Two qubits, and one mode with transverse coupling

With Pauli matrices X, Y, Z and an untruncated oscillator a, in units of a's quantum,
H = 0.5(Z₁ + Z₂) + a†a + 0.6(X₁ + X₂)(a + a†).
Bound the ground energy E from below, by sums of squares and by constraints on the ground state's moments.

Bounds are rounded outwards (lower ones down, upper ones up). Gaps and percentages come from the printed numbers, unless stated otherwise.

H is real and commutes with Z₁Z₂(−1)^(a†a) and the relabelling (2 → 1, 1 → 2). A Ritz state with up to 12 quanta gives E ≤ −1.6860181, which is S ≈ 0.686 below the uncoupled level at −1.000. Dropping the square A†A with A = 0.6(X₁ + X₂) + a leaves −0.72 + 0.5(Z₁ + Z₂) − 0.72X₁X₂, so E ≥ −1.9523, a gap of 0.39 S.

Any other squares A†A may be dropped too, if what remains acts on the qubits alone. Letting A combine a, a† and qubit operators of the same symmetry gives −1.7392, closing 80% of that gap. Further terms in A, the best pair first, with the runners-up in brackets:
X₁X₂a and X₁X₂a†: −1.6907, 98% closed (in their place, the pair with Z₁Z₂a would reach about −1.7162 and that with Y₁Y₂a −1.7198).
Y₁Y₂a and Y₁Y₂a†: −1.6879, 99% closed (in their place, the pair with Z₁Z₂a would reach about −1.6879 and that with (Z₁a + Z₂a) −1.6907).
(i(X₁Y₂a + Y₁X₂a)) and (i(X₁Y₂a† + Y₁X₂a†)): −1.68653, 99.8% closed (in their place, the pair with (Z₁a + Z₂a) would reach about −1.68653 and that with Z₁Z₂a −1.68785).

Pruned and rounded, such a certificate is H = R + Σ Qᵢⱼvᵢ†vⱼ, with Q positive semidefinite and given by its lower triangle:
v = (X₁ + X₂, i(Y₁ + Y₂), X₁Z₂ + Z₁X₂, i(Y₁Z₂ + Z₁Y₂), a, a†, X₁X₂a, X₁X₂a†),
Q = [0.372; −0.103, 0.085; 0.103, −0.043, 0.085; −0.021, 0.022, −0.022, 0.009; 0.291, −0.068, 0.044, −0.005, 0.328; 0.009, −0.068, −0.044, −0.005, 0, 0.172; 0.291, −0.044, 0.068, −0.005, 0.166, 0, 0.328; 0.009, 0.044, 0.068, −0.005, 0, −0.166, 0, 0.172].
Expanding reproduces H's terms with oscillators, here up to adjoints and relabelling:
X₁a: 0.291 + 0.009 + 0.291 + 0.009 = 0.6
a†a: 0.328 + 0.172 + 0.328 + 0.172 = 1
iY₁a: 0.068 − 0.068 + 0.068 − 0.068 = 0
X₁Z₂a: 0.044 − 0.044 + 0.044 − 0.044 = 0
iY₁Z₂a: 0.005 − 0.005 + 0.005 − 0.005 = 0
X₁X₂a†a: 2·0.166 − 2·0.166 = 0
What remains is R = −1.446 − 0.258X₁X₂ − 0.256(Y₁Y₂ + Z₁Z₂), whose lowest eigenvalue gives E ≥ −1.704. This short version closes 93% of the first gap.

Allowing every A that is linear in the oscillator is the same as minimizing ⟨H⟩ over moments of degree 2 with all ⟨A†A⟩ ≥ 0, and gives −1.68653. An eigenstate also has ⟨[H, O]⟩ = 0, which that optimum violates. For example, with shares from unrounded bounds:
[H, X₁a] = −0.6 − 0.6X₁X₂ − X₁a + iY₁a has the mean 0.0032. Imposed alone, it closes 2.1% of what is left.
[H, X₁X₂a²] = −1.2(X₁a + X₂a) − 2X₁X₂a² + i(X₁Y₂a² + Y₁X₂a²) has the mean 0.0074. Imposed alone, it closes under 1% of what is left.
[H, iY₁Z₂a] = 0.6(Y₁Y₂ − Z₁Z₂) + X₁Z₂a − iY₁Z₂a + 1.2(Y₁Y₂a² + Y₁Y₂a†a − Z₁Z₂a² − Z₁Z₂a†a) has the mean 0.0032. Imposed alone, it closes under 1% of what is left.
A ground state has ⟨O†[H, O]⟩ ≥ 0 as well, since O cannot lower its energy. One case limits the fourth moment:
O = a²: ⟨1.2(X₁a†²a + X₂a†²a) + 2a†²a²⟩ ≤ 0.

In the table O runs over the products whose commutator fits the degree, and ⟨Oᵢ†[H, Oⱼ]⟩ is a positive matrix.
constraints | moments | lower bound | gap/S | time
degree 2: squares | 19 | −1.68653 | 7.5e-4 | 10 ms
and [H, O] | 19 | −1.68636 | 5.0e-4 | 20 ms
and O†[H, O] | 19 | −1.68632 | 4.4e-4 | 40 ms
degree 4: squares alone | 44 | −1.68653 | 7.5e-4 | 30 ms
and O†[H, O] for O = a² | 44 | −1.686093 | 1.1e-4 | 30 ms
and [H, O] | 44 | −1.686043 | 3.6e-5 | 30 ms
and O†[H, O] | 44 | −1.6860194* | 1.9e-6 | 0.1 s
*Proved, but the solver was too inaccurate to tell whether these constraints give more.
Squares of degree 4 alone gain nothing, as their quartic terms cannot cancel. The solver's residuals are bounded with the ground state's ‖aᵏψ‖ ≤ 1.2ᵏ, which follows from taking those powers for O. Maximizing ⟨H⟩ under the last row's constraints gives E ≤ −1.6860165 with no trial state.

With ⟨H⟩ held below the Ritz bound, the sixth row encloses these moments of the equal mixture of ground states:
moment | first row's optimum (uncertified) | proved
⟨Z₁⟩ | −0.491 | [−0.492, −0.489]
⟨X₁a⟩ | −0.911 | [−0.913, −0.910]
⟨a²⟩ | 1.093 | [1.092, 1.096]
⟨a†a⟩ | 0.990 | [0.990, 0.995]